Levels of a power plus a logarithm, bounded by its classical partition function

In the continuum in three dimensions, H = −∇² + V(r) (ħ = 1, mass ½), with V(r) = √r + 0.2 ln r. Bound the lowest level E for ℓ = 0, 1, 2, 4, 7, 9 and 10, from integrals of the Boltzmann factor e^(−tV). Errors, in brackets, are relative to the kinetic energy.

Bounds are rounded outwards (lower ones down, upper ones up). Errors come from the printed numbers, unless stated otherwise.

Dividing out r^ℓ makes each of these levels a ground state in D = 3 + 2ℓ dimensions. There the classical partition function is Z = cJ/t^(D/2), with J = ∫r^(D−1) e^(−tV) dr and c = 2^(1−D)/Γ(D/2). Golden–Thompson gives e^(−tE) ≤ Z for every t (Symanzik's bound). One can instead bound the kinetic energy by the density's entropy (log-Sobolev), and then use Gibbs' variational principle. That raises the bound to E ≥ (D ln(e/2) − ln Z)/t, which is exact for an oscillator. For comparison, Hardy's inequality gives E ≥ min[V + 0.25(D − 2)²/r²]. From above, ψ = e^(−tV/2) has the energy ⟨V⟩ + 0.25t²⟨V′²⟩, where V′ = 0.2/r + 0.5/√r. Integrals are enclosed in interval arithmetic, and errors are measured from the middle of a validated node count's interval.

For ℓ = 0, D = 3, c = 1/(2√π) and 1.9633 < E < 1.9634, with a kinetic energy near 0.449.
- Hardy's inequality gives the minimum of V + 0.25/r², at r ≈ 0.87, so E ≥ 1.235 (162%).
- Symanzik, at t = 3.8: J ≈ 0.05717 and ln Z ≈ −6.130, so E ≥ 1.613 (78%).
- Log-Sobolev, at t = 3.4: J ≈ 0.096851, so tE is at least about 0.9206 + 5.4358, and E ≥ 1.869 (21%). Numerically, Gibbs' step causes 88% of the unrounded error.
- The trial state, at t = 2.5: ⟨V⟩ ≈ 2.2359 and ⟨V′²⟩ ≈ 0.325521, so E ≤ 2.745 (174%).

The log-Sobolev bound in the other sectors:
ℓ | c | t | J | ln Z | lower
1 | 1/(12√π) | 4.7 | 0.044821 | −10.0313 | 2.460 (13%)
2 | 1/(120√π) | 5.8 | 0.044446 | −14.6258 | 2.892 (9.0%)
4 | 1/(30240√π) | 7.7 | 0.17126 | −23.8806 | 3.539 (5.8%)
7 | 1/(518918400√π) | 10 | 17.684 | −37.3389 | 4.255 (3.7%)
9 | 1/(670442572800√π) | 11.5 | 671.95 | −46.9380 | 4.641 (3.0%)
10 | 1/(28158588057600√π) | 12 | 11806 | −50.7413 | 4.816 (2.8%)

The other two lower bounds, the trial state's upper bound, and the true level with its uncertified kinetic energy:
ℓ | Hardy | Symanzik | trial state | E between | ⟨T⟩
1 | 2.105 (78%) | 2.149 (70%) | 2.947 (77%) | 2.5289 and 2.5290 | 0.542
2 | 2.629 (52%) | 2.539 (67%) | 3.252 (50%) | 2.9470 and 2.9471 | 0.613
4 | 3.355 (31%) | 3.122 (63%) | 3.789 (29%) | 3.5807 and 3.5808 | 0.724
7 | 4.120 (20%) | 3.763 (62%) | 4.436 (18%) | 4.2864 and 4.2865 | 0.850
9 | 4.525 (16%) | 4.110 (61%) | 4.798 (14%) | 4.6687 and 4.6688 | 0.919
10 | 4.707 (14%) | 4.265 (61%) | 4.965 (13%) | 4.8422 and 4.8423 | 0.951

Hardy beats Symanzik for ℓ = 2, 4, 7, 9 and 10, but never beats log-Sobolev here.